Effective mass along ∇x from the ground state's density, in a hexagonal lattice with space group P6₃/m

In the infinite continuum, H = −∇² + (∇²√ρ)/√ρ has ground state √ρ, where

ρ = 1 + 0.06 C₁ + 0.1 C₂ + 0.2 C₃
C₁ = cos x + cos y + cos(x − y)
C₂ = [sin x − sin y − sin(x − y)] sin z
C₃ = [sin(2x − y) − sin(x − 2y) − sin(x + y)] sin z

The coordinates are the phases of the reciprocal basis vectors, in which ∇² = ∂x² + ∂x∂y + ∂y² + 0.5∂z². For small k along ∇x the lowest band is φ|k|². Bound φ = m/m*, which is also a mean-field condensate's superfluid fraction at this density.

Bounds are rounded outwards (lower ones down, upper ones up). Percentages come from the printed numbers.

For periodic u, the state √ρ exp(iκ(x + u)) has energy κ²J, where J = ⟨ρ|∇(x + u)|²⟩ is a mean over the cell. The best u is exact to order κ², so φ = min J. Subdividing the cell proves 0.45 ≤ ρ ≤ 1.54, so φ ≥ 0.45. By Cauchy–Schwarz, any conserved current also gives a lower bound. A uniform one gives φ ≥ 1/⟨1/ρ⟩ ≥ 0.95. At fixed x, ρ averages to 1 + 0.06 cos x, so the best u(x) gives the harmonic mean of that, φ ≤ 0.999.

Any u has a residual r = ∇·ρ∇(x + u), and correcting it would lower J by exactly ⟨r (−∇·ρ∇)⁻¹ r⟩. Replacing ρ there by its extremes puts the minimum between J − R/0.45 and J − R/1.54, where R = ⟨r (−∇²)⁻¹ r⟩. These 32 waves are needed, with −∇²f = tf:

wave | t | mean square
f₁ = sin x | 1 | 1/2
f₂ = sin(x − y) | 1 | 1/2
f₃ = sin y | 1 | 1/2
f₄ = cos x sin z | 1.5 | 1/4
f₅ = cos(x − y) sin z | 1.5 | 1/4
f₆ = cos y sin z | 1.5 | 1/4
f₇ = cos(2x − y) sin z | 3.5 | 1/4
f₈ = cos(x + y) sin z | 3.5 | 1/4
f₉ = sin(x + y) | 3 | 1/2
f₁₀ = sin x cos 2z | 3 | 1/4
f₁₁ = sin(x − y) cos 2z | 3 | 1/4
f₁₂ = sin(x − 2y) | 3 | 1/2
f₁₃ = sin 2x | 4 | 1/2
f₁₄ = sin(2x − 2y) | 4 | 1/2
f₁₅ = cos 2x sin z | 4.5 | 1/4
f₁₆ = cos(2x − 2y) sin z | 4.5 | 1/4
f₁₇ = sin(x + y) cos 2z | 5 | 1/4
f₁₈ = sin(x − 2y) cos 2z | 5 | 1/4
f₁₉ = sin 2x cos 2z | 6 | 1/4
f₂₀ = sin(2x − 2y) cos 2z | 6 | 1/4
f₂₁ = sin(3x − y) | 7 | 1/2
f₂₂ = sin(3x − 2y) | 7 | 1/2
f₂₃ = cos(3x − y) sin z | 7.5 | 1/4
f₂₄ = cos(3x − 2y) sin z | 7.5 | 1/4
f₂₅ = sin 3x | 9 | 1/2
f₂₆ = sin(3x − y) cos 2z | 9 | 1/4
f₂₇ = sin(3x − 2y) cos 2z | 9 | 1/4
f₂₈ = sin(3x − 3y) | 9 | 1/2
f₂₉ = sin 3x cos 2z | 11 | 1/4
f₃₀ = sin(3x − 3y) cos 2z | 11 | 1/4
f₃₁ = sin(4x − 2y) | 12 | 1/2
f₃₂ = sin(4x − 2y) cos 2z | 14 | 1/4

∇x·∇C₁ = −f₁ − 0.5 f₂ − 0.5 f₃, ∇x·∇C₂ = f₄ − 0.5 f₅ − 0.5 f₆ and ∇x·∇C₃ = 1.5 f₇ − 1.5 f₈. So u = 0 has r = −0.06 f₁ − 0.03 f₂ − 0.03 f₃ + 0.1 f₄ − 0.05 f₅ − 0.05 f₆ + 0.3 f₇ − 0.3 f₈ and R = 0.06²×(1/2)/1 + 0.03²×(1/2)/1 + 0.03²×(1/2)/1 + 0.1²×(1/4)/1.5 + 0.05²×(1/4)/1.5 + 0.05²×(1/4)/1.5 + 0.3²×(1/4)/3.5 + 0.3²×(1/4)/3.5 ≈ 0.01806, giving 0.959 ≤ φ ≤ 0.989. Next vary u in f₇.

−∇·(C₁∇f₇) = f₄ + f₅ + (7/4) f₁₅ + (7/4) f₁₆ + (5/2) f₂₃ + (5/2) f₂₄
−∇·(C₂∇f₇) = (3/8) f₁ − (3/8) f₂ − (5/8) f₁₀ + (5/8) f₁₁ − (3/4) f₁₃ + (3/4) f₁₄ + f₁₉ − f₂₀ + (9/8) f₂₁ − (9/8) f₂₂ − (11/8) f₂₆ + (11/8) f₂₇
−∇·(C₃∇f₇) = (3/8) f₉ + (3/8) f₁₂ − (5/8) f₁₇ − (5/8) f₁₈ − (9/8) f₂₅ − (9/8) f₂₈ + (11/8) f₂₉ + (11/8) f₃₀ + (3/2) f₃₁ − (7/4) f₃₂

With coefficient c₇, J = 1 − 0.15 c₇ + 0.875 c₇². Near its minimum, u = 0.086 f₇ has J ≈ 0.9936 and
r = −0.063225 f₁ − 0.026775 f₂ − 0.03 f₃ + 0.09484 f₄ − 0.05516 f₅ − 0.05 f₆ − 0.001 f₇ − 0.3 f₈ − 0.00645 f₉ + 0.005375 f₁₀ − 0.005375 f₁₁ − 0.00645 f₁₂ + 0.00645 f₁₃ − 0.00645 f₁₄ − 0.00903 f₁₅ − 0.00903 f₁₆ + 0.01075 f₁₇ + 0.01075 f₁₈ − 0.0086 f₁₉ + 0.0086 f₂₀ − 0.009675 f₂₁ + 0.009675 f₂₂ − 0.0129 f₂₃ − 0.0129 f₂₄ + 0.01935 f₂₅ + 0.011825 f₂₆ − 0.011825 f₂₇ + 0.01935 f₂₈ − 0.02365 f₂₉ − 0.02365 f₃₀ − 0.0258 f₃₁ + 0.0301 f₃₂.
Then R ≈ 0.0119 (its largest parts being 54% from f₈, 17% from f₁ and 13% from f₄), so 0.967 ≤ φ ≤ 0.986. The best u has the symmetry of ∇x·∇ρ, and all such waves up to a cutoff give:

symmetrized waves in u | J ≤ | φ ≥ | φ ≤ | width/(1 − φ) | time
16 with t ≤ 3.5 | 0.98179 | 0.98062 | 0.98145 | 4.4% | 2 ms
38 with t ≤ 7 | 0.98170 | 0.98071 | 0.98141 | 3.7% | 1 ms
87 with t ≤ 12.5 | 0.981275 | 0.981149 | 0.981238 | 0.47% | 6 ms
195 with t ≤ 21 | 0.981224 | 0.981199 | 0.981217 | 0.096% | 9 ms
433 with t ≤ 37.5 | 0.98121158 | 0.98121073 | 0.98121133 | 0.0032% | 26 ms

So 1.01914844 ≤ m*/m ≤ 1.01914907. Second order in ρ − 1 gives 1 − 0.01806, which is provably too high, by about 3.9% of 1 − φ. Along ∇z, φ lies in [0.9929, 0.9930], so that direction is lighter.

Changing the modulation gives:

ρ | second order | certified φ
1 + 0.03 C₁ + 0.05 C₂ + 0.1 C₃ | 0.9955 | [0.9954, 0.9955]
1 + 0.1 C₂ + 0.2 C₃ | 0.9846 | [0.9841, 0.9842]
1 + 0.06 C₁ + 0.2 C₃ | 0.9844 | [0.9840, 0.9841]
1 + 0.06 C₁ + 0.1 C₂ | 0.9948 | [0.9946, 0.9947]